Quantum Max Cut on a triangle-free graph with 12 vertices and 19 edges, with weights

On 12 qubits, hᵢⱼ = (1 − SWAPᵢⱼ)/2 projects on a singlet. Bound the top eigenvalue λ of Σ w hᵢⱼ over the 19 edges:
w = 3 on 5–6, 6–7, 8–9, 8–12
w = 2 on 3–4, 3–6, 4–5, 4–7, 8–11, 9–10, 10–11, 10–12
w = 1 on 1–2, 1–11, 2–3, 5–8, 6–9, 6–12, 7–8

Bounds are rounded outwards (lower ones down, upper ones up). Percentages come from the printed bounds, and the share of λ that the matching achieves is rounded down.

Any state's score bounds λ from below. A maximum cut, {1,3,5,7,9,11,12} | {2,4,6,8,10}, misses 1–11, and scores 34/2 as a product state. Singlets on the matching 1–11, 2–3, 4–5, 6–7, 8–12, 9–10 leave 1/4 on the other edges, and score 12 + 23/4 = 17.75.

From above, a star of d edges has Σh ≤ (d+1)/2, so the positive parts of 2⟨h⟩ − 1 form a fractional matching. Its dual, yᵢ + yⱼ ≥ w with y = 3 on {6}, 2 on {4,8} and 1 on {2,9,10,11,12} (0 elsewhere), gives λ ≤ (35 + 12)/2 = 23.5.

Squares of Hermitian operators are nonnegative, and expand by h² = h and {hᵢⱼ, hᵢₖ} = (hᵢⱼ + hᵢₖ − hⱼₖ)/2. Images are under the 8 symmetries generated by (9 12), (5 7) and (1 2)(3 11)(4 10)(5 9)(6 8)(7 12).
  (7 − 4h₁,₂ − 5h₁,₁₁)² = 49 − 30h₁,₂ − 35h₁,₁₁ − 10h₂,₁₁, weight 5, 2 images
  (9 − 4h₃,₄ − 5(h₄,₅ + h₄,₇))² = 81 − 36h₃,₄ − 42.5(h₄,₅ + h₄,₇) − 10(h₃,₅ + h₃,₇) − 12.5h₅,₇, weight 15, 2 images
  (4 − (h₃,₆ + h₆,₉ + h₆,₁₂) − 2(h₅,₆ + h₆,₇))² = 16 − 4(h₃,₆ + h₆,₉ + h₆,₁₂) − 7(h₅,₆ + h₆,₇) − (h₃,₅ + h₃,₇ + h₅,₉ + h₅,₁₂ + h₇,₉ + h₇,₁₂) − 0.5(h₃,₉ + h₃,₁₂ + h₉,₁₂) − 2h₅,₇, weight 18, 2 images
  (8 − 2h₃,₆ − 4(h₅,₆ + h₆,₇) − (h₆,₉ + h₆,₁₂))² = 64 − 18h₃,₆ − 32(h₅,₆ + h₆,₇) − 9.5(h₆,₉ + h₆,₁₂) − 4(h₃,₅ + h₃,₇) − (h₃,₉ + h₃,₁₂) − 8h₅,₇ − 2(h₅,₉ + h₅,₁₂ + h₇,₉ + h₇,₁₂) − 0.5h₉,₁₂, weight 26, 2 images
  (5 − 3h₁,₁₁ − 2(h₈,₁₁ + h₁₀,₁₁))² = 25 − 15h₁,₁₁ − 11(h₈,₁₁ + h₁₀,₁₁) − 3(h₁,₈ + h₁,₁₀) − 2h₈,₁₀, weight 9, 2 images
The weighted sum is ≥ 0, with constant 2×5×49 + 2×15×81 + 2×18×16 + 2×26×64 + 2×9×25 = 7274. Dropping non-edges, each coefficient of −h should reach 319w:
  1–2: 2×5×30 = 300, short by 19
  1–11, 2–3: 5×35 + 9×15 = 310, short by 9 each
  3–4, 10–11: 15×36 + 9×11 = 639
  3–6, 8–11: 18×4 + 26×18 + 9×11 = 639
  4–5, 4–7, 9–10, 10–12: 15×42.5 = 637.5, short by 0.5 each
  5–6, 6–7, 8–9, 8–12: 18×7 + 26×32 = 958
  5–8, 6–9, 6–12, 7–8: 18×4 + 26×9.5 = 319
Since h ≤ 1, λ ≤ (7274 + 39)/319 < 22.9248.

Diagonalization certifies 21.8416 ≤ λ ≤ 21.8417. Measured from the lower end, the stars are 7.6% off and these squares 5.0%. At level k of a hierarchy, a semidefinite program finds the best sum of squares of degree-k polynomials in Paulis or swaps:
  Pauli level 1 (26 moments): λ ≤ 34.0825, 56% off
  swap level 1 (430 moments, 0.1 s): λ ≤ 22.0937, 1.2% off
  Pauli level 2 (430 moments, 0.3 s): λ ≤ 21.9539, 0.51% off
  swap level 1 plus products of two edges (1449 moments, 3 s): λ ≤ 21.8458, 0.019% off

Uncertified ⟨h⟩ at swap level 1 (in brackets, the top eigenstate), for one edge of each symmetry class: 0.71 (0.33) on 1–2, 0.65 (0.83) on 1–11, 0.63 (0.58) on 3–4, 0.52 (0.51) on 3–6, 0.67 (0.69) on 4–5, 0.70 (0.71) on 5–6, 0.42 (0.38) on 5–8. The relaxation puts 7.518 on the 21 pairs within {1…7}, where a total spin ≥ 1/2 allows (7 − 1)(7 + 3)/8 = 7.5. That constraint with its symmetry images gives 22.0913, closing 1% of the gap.

Total spin 6 scores 0. For each lower total spin S, the top eigenvalue, and its bound from swap level 1 with ⟨hS²⟩ = S(S+1)⟨h⟩ imposed:
  S = 5, irrep [11,1], dimension 12 − 1 = 11: x/2 ≈ 7.374, where x⁴ − 28x³ + 244x² − 752x + 528 = 0; bound 7.375
  S = 4, irrep [10,2], dimension 66 − 12 = 54: 13.489; bound 13.698
  S = 3, irrep [9,3], dimension 220 − 66 = 154: 17.280; bound 17.851
  S = 2, irrep [8,4], dimension 495 − 220 = 275: 20.435; bound 20.651
  S = 1, irrep [7,5], dimension 792 − 495 = 297: 21.803; bound 21.987
  S = 0, irrep [6,6], dimension 924 − 792 = 132: 21.842; bound 21.916
Only S = 0 and 1 have bounds reaching λ.

By the printed squares alone, the matching achieves 17.75/22.9248 ≥ 77.4% of λ.